Free energy of a spin-1 Heisenberg cluster on a 2×3 patch of the triangular lattice

Quantum spins a, b, c, d, e, f of size 1 have H = ΣJ S·S′ = a·b + a·e + b·c + b·f + d·e + e·f + 2 (a·d + b·e + c·f). With ħ and Boltzmann's constant 1, bound F = −T ln Z at T = 3.

Bounds are rounded outwards (lower ones down, upper ones up), and the gaps between them come from the printed numbers.

There are 3⁶ = 729 states. With X = S(S + 1) = 2, the means mₙ of Hⁿ over them are m₁ = 0, m₂ = ΣJ²XX′/3 = (6×2² + 3×4×2²)/3 = 24 and, with four triangles, abe, ade, bcf and bef, m₃ = (2/3)ΣΠ(JX) − ΣJ³XX′/6 = (2/3)(4×16) − 120/6 = 68/3. Exact integer traces give the next ones as 14000/9, 3660, 3984640/27, 42891772/81.

Adding angular momenta, b·(a + c + f) ≥ −4, 2 a·d ≥ −4, e·(a + d + f) ≥ −4, 2 b·e ≥ −4 and 2 c·f ≥ −4, so H ≥ −20. Parallel spins give the ceiling 12.

Z/729 is the mean over the spectrum of φ(x) = exp(−(1/3)x), whose derivatives alternate in sign. A Gauss, Radau or Lobatto rule replaces the spectrum by a few weighted nodes with the same first K moments. It fixes none, one or both of those two ends as nodes, and the others are the roots of an orthogonal polynomial. By Hermite's remainder it overestimates Z if it has a node at −20, and otherwise underestimates it.
K = 2: Radau gives (3/53) φ(−20) + (50/53) φ(6/5) ≈ 44.48 + 0.63, so F ≥ −31.203.
   Radau gives (6/7) φ(−2) + (1/7) φ(12) ≈ 1.669 + 0.003, so F ≤ −21.317.
K = 3: Lobatto gives 0.019852 φ(−20) + 0.8746 φ(−161/162) + 0.1055 φ(12) ≈ 15.599 + 1.218 + 0.002, so F ≥ −28.243.
   Gauss, from the roots of 18x² − 17x − 432, gives 0.5480 φ(−4.449) + 0.4520 φ(5.394) ≈ 2.415 + 0.075, so F ≤ −22.511.
K = 4: Radau, from the roots of 5331x² − 15814x − 115009, gives 0.0055428 φ(−20) + 0.63712 φ(−3.3926) + 0.35734 φ(6.3590) ≈ 4.355 + 1.974 + 0.043, so F ≥ −25.331.
   Radau, from the roots of 1467x² + 5082x − 22273, gives 0.35435 φ(−5.9962) + 0.5939 φ(2.532) + 0.05175 φ(12) ≈ 2.615 + 0.255 + 0.001, so F ≤ −22.939.
K = 5: Lobatto, from the roots of x² + 1.749756x − 16.88656, gives 0.00185825 φ(−20) + 0.435791 φ(−5.07630) + 0.518690 φ(3.32655) + 0.0436603 φ(12) ≈ 1.460 + 2.367 + 0.171 + 0.001, so F ≥ −23.934.
   Gauss, from the roots of x³ − 1.7188x² − 63.192x + 18.585, gives 0.2185 φ(−7.294) + 0.6195 φ(0.2922) + 0.1620 φ(8.721) ≈ 2.485 + 0.562 + 0.009, so F ≤ −23.126.
K = 6: Radau, from the roots of x³ − 4.1349x² − 56.024x + 70.709, gives 0.0006927 φ(−20) + 0.29141 φ(−6.3812) + 0.5811 φ(1.188) + 0.1268 φ(9.328) ≈ 0.5443 + 2.4450 + 0.3911 + 0.0057, so F ≥ −23.435.
   Radau, from the roots of x³ + 4.92754x² − 40.1672x − 82.3248, gives 0.122997 φ(−8.51060) + 0.54040 φ(−1.7977) + 0.3053 φ(5.381) + 0.03128 φ(12) ≈ 2.0986 + 0.9839 + 0.0508 + 0.0006, so F ≤ −23.201.

Twenty traces took 0.4 s. Gaps are relative to −T ln 729 − F, which is 3.46 at the last row's midpoint, and K = 11 is skipped.
K | F ≥ | F ≤ | gap
6 | −23.435 | −23.201 | 6.8%
7 | −23.273 | −23.221 | 1.5%
8 | −23.241 | −23.228 | 0.38%
9 | −23.2320 | −23.2297 | 0.066%
10 | −23.23054 | −23.23010 | 0.013%
12 | −23.230183 | −23.230171 | 0.00035%
13 | −23.2301745 | −23.2301729 | 4.6×10⁻⁵%
For the lower bound at K = 6, the bond-by-bond floor −24 gives −23.602, and the floor −12.92 from a certified diagonalization gives −23.280.

The susceptibility has χT = tr M²e^(−H/T)/Z, with M = ΣSᶻ. The same rules bound that trace, on the spectrum weighted by M², and it is divided by the opposite bound on Z. The mean of M² over all states is ΣX/3 = 4, that of M²H is (2/9)ΣJXX′ = 32/3, and higher powers of H give 3400/27, 2608/3, 839176/81, 7795024/81. With K = 12:
T | F ≥ | F ≤ | χT ≥ | χT ≤
12 | −80.071 | −80.070 | 3.212 | 3.213
6 | −41.423 | −41.422 | 2.604 | 2.605
3 | −23.231 | −23.230 | 1.771 | 1.772
3/2 | −15.73 | −15.71 | 0.91 | 0.93
3/4 | −15.10 | −13.30 | 0.03 | 9.13